The order of the low levels of Li₂⁴⁺ beside a charge −1/2 (isosceles triangle with apex angle 120°, R = 1.25 bohr)

Two electrons move in the continuum around fixed point charges: Li(1) and Li(2) are each a distance R from X, at an angle of 120°, where R = 1.25. In atomic units Ĥ = h₁ + h₂ + 1/r₁₂, with h = −∇²/2 − 3/r_Li(1) + (1/2)/r_X − 3/r_Li(2). Energies omit the Coulomb energy among the centres, −2·(3/2)/1.25 + 9/2.165 ≈ 1.757. The point group is C2v, with Li(1) at (0, 1.08, −0.05), X at (0, 0, 0.58) and Li(2) at (0, −1.08, −0.05). Levels are numbered 1¹A₁, 2¹A₁, … in each sector. How much of their order can be proved?

Bounds are rounded outwards (lower ones down, upper ones up). Gaps come from the printed numbers.

The states of h below −1.09 are counted by the eigenvalues above 1 of its Birman–Schwinger kernel. Expanding that in 1518 Sturmians, with a bound on the rest, shows that eigenvalue number 16 is at most 0.975, so there are only 15: 7×a₁ + 4×b₂ + 3×b₁ + a₂. Gaussian orbitals |i⟩ approximate those, and 3×a₁ + a₂ + 3×b₂ + b₁ more allow for correlation. Bounds on their residuals prove h ≥ Σ eᵢ|i⟩⟨i| − 1.09(1 − P), where P projects on all 23. These are the main ones used below, with their radius about the centre of |charge|, their mean inverse distance from each kind of centre (which shows where they sit) and their e:

orbital | √⟨r²⟩ | ⟨1/r_Li(1)⟩ | ⟨1/r_X⟩ | e
1a₁ | 1.20 | 1.70 | 0.82 | −5.546
1b₂ | 1.23 | 1.76 | 0.79 | −5.437
2a₁ | 1.47 | 0.80 | 0.71 | −2.381
1b₁ | 1.73 | 0.64 | 0.65 | −2.245
3a₁ | 1.7 | 0.67 | 0.89 | −2.147
4a₁ | 2.4 | 0.57 | 0.50 | −1.908
2b₂ | 2.5 | 0.58 | 0.43 | −1.793

Without repulsion a configuration has its bare energy, the sum of its e. A state with an electron outside P is only known to lie above −5.546 − 1.09 = −6.636, a ceiling on every bound from these orbitals. Bazley's projection restores part of the repulsion: by Cauchy–Schwarz, 1/r₁₂ is at least the operator that is (Q r₁₂ Q)⁻¹ on a set Q of configurations and 0 elsewhere, so that replacement lowers every level. Here Q holds all 529 products, and the true Ĥ in the same space gives upper bounds (11 s). Each gap is relative to the level's distance below the one-electron ion at −5.545.

level | leading configuration (uncertified) | its bare energy | lower | upper | gap
1¹A₁ | (1a₁)² 59% | −5.546 − 5.546 = −11.092 | −10.528 | −10.522 | 0.12%
1³B₂ | 1a₁ 1b₂ over 99% | −5.546 − 5.437 = −10.983 | −10.517 | −10.512 | 0.10%
1¹B₂ | 1a₁ 1b₂ 96% | −5.546 − 5.437 = −10.983 | −9.420 | −9.252 | 4.5%
2¹A₁ | (1b₂)² 57% | −5.437 − 5.437 = −10.874 | −9.406 | −9.239 | 4.5%
1³A₁ | 1a₁ 2a₁ 90% | −5.546 − 2.381 = −7.927 | −7.323 | −7.307 | 0.91%
1³B₁ | 1a₁ 1b₁ 93% | −5.546 − 2.245 = −7.791 | −7.264 | −7.248 | 0.94%
3¹A₁ | 1a₁ 2a₁ 68% | −5.546 − 2.381 = −7.927 | −7.264 | −7.230 | 2.0%
1¹B₁ | 1a₁ 1b₁ 90% | −5.546 − 2.245 = −7.791 | −7.237 | −7.214 | 1.4%
2³B₂ | 1b₂ 2a₁ 87% | −5.437 − 2.381 = −7.818 | −7.221 | −7.204 | 1.0%
2¹B₂ | 1b₂ 2a₁ 60% | −5.437 − 2.381 = −7.818 | −7.183 | −7.158 | 1.5%
1¹A₂ | 1b₂ 1b₁ 83% | −5.437 − 2.245 = −7.682 | −7.165 | −7.147 | 1.1%
1³A₂ | 1b₂ 1b₁ 87% | −5.437 − 2.245 = −7.682 | −7.164 | −7.148 | 1.0%
2³A₁ | 1a₁ 3a₁ 86% | −5.546 − 2.147 = −7.693 | −7.152 | −7.135 | 1.1%
4¹A₁ | 1a₁ 3a₁ 56% | −5.546 − 2.147 = −7.693 | −7.103 | −7.064 | 2.6%
3³A₁ | 1a₁ 4a₁ 77% | −5.546 − 1.908 = −7.454 | −7.059 | −7.046 | 0.87%
3³B₂ | 1b₂ 3a₁ 79% | −5.437 − 2.147 = −7.584 | −7.056 | −7.038 | 1.2%
5¹A₁ | 1a₁ 4a₁ 55% | −5.546 − 1.908 = −7.454 | −7.040 | −7.017 | 1.6%
3¹B₂ | 1b₂ 4a₁ 49% | −5.437 − 1.908 = −7.345 | −7.021 | −7.012 | 0.61%
4¹B₂ | 1b₂ 3a₁ 55% | −5.437 − 2.147 = −7.584 | −7.016 | −6.973 | 3.0%
4³B₂ | 1a₁ 2b₂ 46% | −5.546 − 1.793 = −7.339 | −7.013 | −7.002 | 0.75%

The same calculation puts every other level at −6.762 or above, so exactly 11·1 + 9·3 = 38 states lie lower, counting each level's spin and spatial degeneracy. The proved order is 1¹A₁ < 1³B₂ < {1¹B₂, 2¹A₁} < 1³A₁ < {1³B₁, 3¹A₁, 1¹B₁, 2³B₂} < {2¹B₂, 1¹A₂, 1³A₂, 2³A₁} < 4¹A₁ < {3³A₁, 3³B₂, 5¹A₁, 3¹B₂, 4¹B₂, 4³B₂}, with chains of overlapping enclosures in braces. Within braces, 1³B₁ lies below 1¹B₁ and 2³B₂; 3¹A₁ lies below 2³B₂; 2¹B₂ lies below 2³A₁; 3³A₁ lies below 5¹A₁ and 3¹B₂; 3³B₂ lies below 3¹B₂, 4¹B₂ and 4³B₂; 5¹A₁ lies below 4¹B₂ and 4³B₂. Repulsion puts 5¹A₁ below 4¹B₂, although 1a₁ 4a₁ starts 0.130 above 1b₂ 3a₁.

Separate Temple–Lehmann bounds with correlated Gaussians narrow 1¹A₁ to [−10.5230922, −10.5230456], 1³B₂ to [−10.51277501, −10.51276614] and 1¹B₂ to [−9.2666966, −9.2666796].

Where one configuration makes up at least half of both a triplet and a singlet of the same symmetry, the best of these enclosures test Hund's rule. The means are those of the pure configuration in each spin:

configuration | levels | ⟨r₁₂⟩ | ⟨1/r₁₂⟩ | singlet − triplet | lower level
1a₁ 1b₂ | 1³B₂, 1¹B₂ | 2.23, 0.731 | 0.471, 1.87 | [1.24606954, 1.24609541] | triplet
1a₁ 2a₁ | 1³A₁, 3¹A₁ | 1.76, 1.69 | 0.667, 0.811 | [0.043, 0.093] | triplet
1a₁ 1b₁ | 1³B₁, 1¹B₁ | 2.00, 1.91 | 0.595, 0.670 | [0.011, 0.050] | triplet
1b₂ 2a₁ | 2³B₂, 2¹B₂ | 1.80, 1.70 | 0.665, 0.793 | [0.021, 0.063] | triplet
1b₂ 1b₁ | 1³A₂, 1¹A₂ | 1.98, 1.96 | 0.602, 0.653 | [−0.017, 0.017] | undecided
1a₁ 3a₁ | 2³A₁, 4¹A₁ | 1.99, 1.91 | 0.603, 0.688 | [0.032, 0.088] | triplet
1a₁ 4a₁ | 3³A₁, 5¹A₁ | 2.50, 2.46 | 0.492, 0.564 | [0.006, 0.042] | triplet
1b₂ 3a₁ | 3³B₂, 4¹B₂ | 1.99, 1.94 | 0.607, 0.674 | [0.022, 0.083] | triplet